Frustrating spins 1/2 and 5/2 on a sawtooth ring of 3 triangles

Sites 1, 3, 5 have spin s = 1/2; sites 2, 4, 6 have spin s = 5/2. H = Σ J Sᵢ·Sⱼ over 9 bonds:
J = 1 on 1–2, 1–6, 2–3, 3–4, 4–5, 5–6
J = x on 1–3, 1–5, 3–5
As x rises from 0, bound the first point x* at which the ground state's total spin changes.

Bounds are rounded outwards (lower ones down, upper ones up), and the intercepts and slopes of the states' lines are rounded up. Percentages come from the printed bounds.

Write H = A + xB. For x ≤ 0, Lieb–Mattis applies to the sublattices {1,3,5} and {2,4,6}, of spins 3×1/2 = 3/2 and 3×5/2 = 15/2, so S = 6. Let E be the lowest energy with S = 6, and F that of the other 9 sectors. Certified diagonalization (<0.1 s) gives, at x = 0:
S | multiplets | energy ≥ | slope ⟨B⟩ ≤
2 | 37 | −5.983 | 0.269
3 | 41 | −6.671 | 0.425
4 | 36 | −7.390 | 0.525
5 | 28 | −8.156 | 0.597
6 | 20 | −8.942 | 0.652
7 | 12 | −4.025 | 0.701
8 | 5 | 1.499 | 0.751
9 | 1 | 7.499 | 0.751
The 2 sectors left out have energy ≥ −5.459.

Split B into solvable pieces, with S(…) summing spins:
  0.5 S(1,3,5)² ≥ 0.5×(1/2)×(3/2) = 0.375
Subtract the squares' s(s+1) terms, 1.5×0.75 = 1.125. So B ≥ 0.375 − 1.125 = −0.75. By Weyl, F ≥ −8.156 − 0.75x while E's state at x = 0 gives E ≤ −8.941 + 0.652x, so x* ≥ 0.785/1.402 ≥ 0.559.

E and F are concave, so they lie above their chords and below their states' lines ⟨A⟩ + x⟨B⟩. The spin holds while one of E's lines is under F's chords, and has changed once one of F's lines is under E's chords. A coarse scan first finds the spin changed at x = 5, so start there.
x = 5: E ≥ −7.532 with line −5.664 − 0.373x, and F ≥ −7.803 (S = 0) with line −4.483 − 0.663x.
  −8.941 + 0.652x minus F's chord is −0.785 at 0 and 2.122 at 5, so x* ≥ 5×0.785/2.907 ≥ 1.35.
  −4.483 − 0.663x minus E's chord is 4.459 at 0 and −0.266 at 5, so x* ≤ 5×4.459/4.725 ≤ 4.72.
x = 3: E ≥ −7.393 with line −8.166 + 0.259x, and F ≥ −6.972 (S = 5) with line −7.119 + 0.05x.
  [0, 3] is safe: at worst, where two of E's lines meet at 0.775/0.393, −7.655 < −7.378.
  −8.166 + 0.259x minus F's chord is −0.417 at 3 and 0.932 at 5, so x* ≥ 3 + 2×0.417/1.349 ≥ 3.61.
  −4.483 − 0.663x minus E's chord is 0.921 at 3 and −0.266 at 5, so x* ≤ 3 + 2×0.921/1.187 ≤ 4.56.
x = 4: E ≥ −7.297 with line −6.988 − 0.076x, and F ≥ −7.154 (S = 0) with line −4.625 − 0.632x.
  [3, 4] is safe: at worst, at 4, −7.292 < −7.154.
  −6.988 − 0.076x minus F's chord is −0.138 at 4 and 0.435 at 5, so x* ≥ 4 + 1×0.138/0.573 ≥ 4.24.
  −4.625 − 0.632x minus E's chord is 0.144 at 4 and −0.253 at 5, so x* ≤ 4 + 1×0.144/0.397 ≤ 4.37.
x = 4.4: E ≥ −7.355 with line −6.43 − 0.209x, and F ≥ −7.41 (S = 0) with line −4.564 − 0.646x.
  −6.43 − 0.209x minus F's chord is −0.112 at 4 and 0.0604 at 4.4, so x* ≥ 4 + 0.4×0.112/0.1724 ≥ 4.259.
  −4.625 − 0.632x minus E's chord is 0.144 at 4 and −0.0508 at 4.4, so x* ≤ 4 + 0.4×0.144/0.1948 ≤ 4.296.
x = 4.28: E ≥ −7.3313 with line −6.5971 − 0.1715x, and F ≥ −7.3318 (S = 0) with line −4.5824 − 0.6423x.
  −6.5971 − 0.1715x minus F's chord is −0.1291 at 4 and 0.00068 at 4.28, so x* ≥ 4 + 0.28×0.1291/0.12978 ≥ 4.2785.
  −4.5824 − 0.6423x minus E's chord is 0.1454 at 4 and −0.000144 at 4.28, so x* ≤ 4 + 0.28×0.1454/0.145544 ≤ 4.2798.

So 4.2785 ≤ x* ≤ 4.2798. The width is 0.030% of the lower end, and Weyl's bound reached 13% of that end. Classical spins start to cant near 2.50. Further diagonalization finds a ground state with S = 0 at x = 4.29, 5 and 10.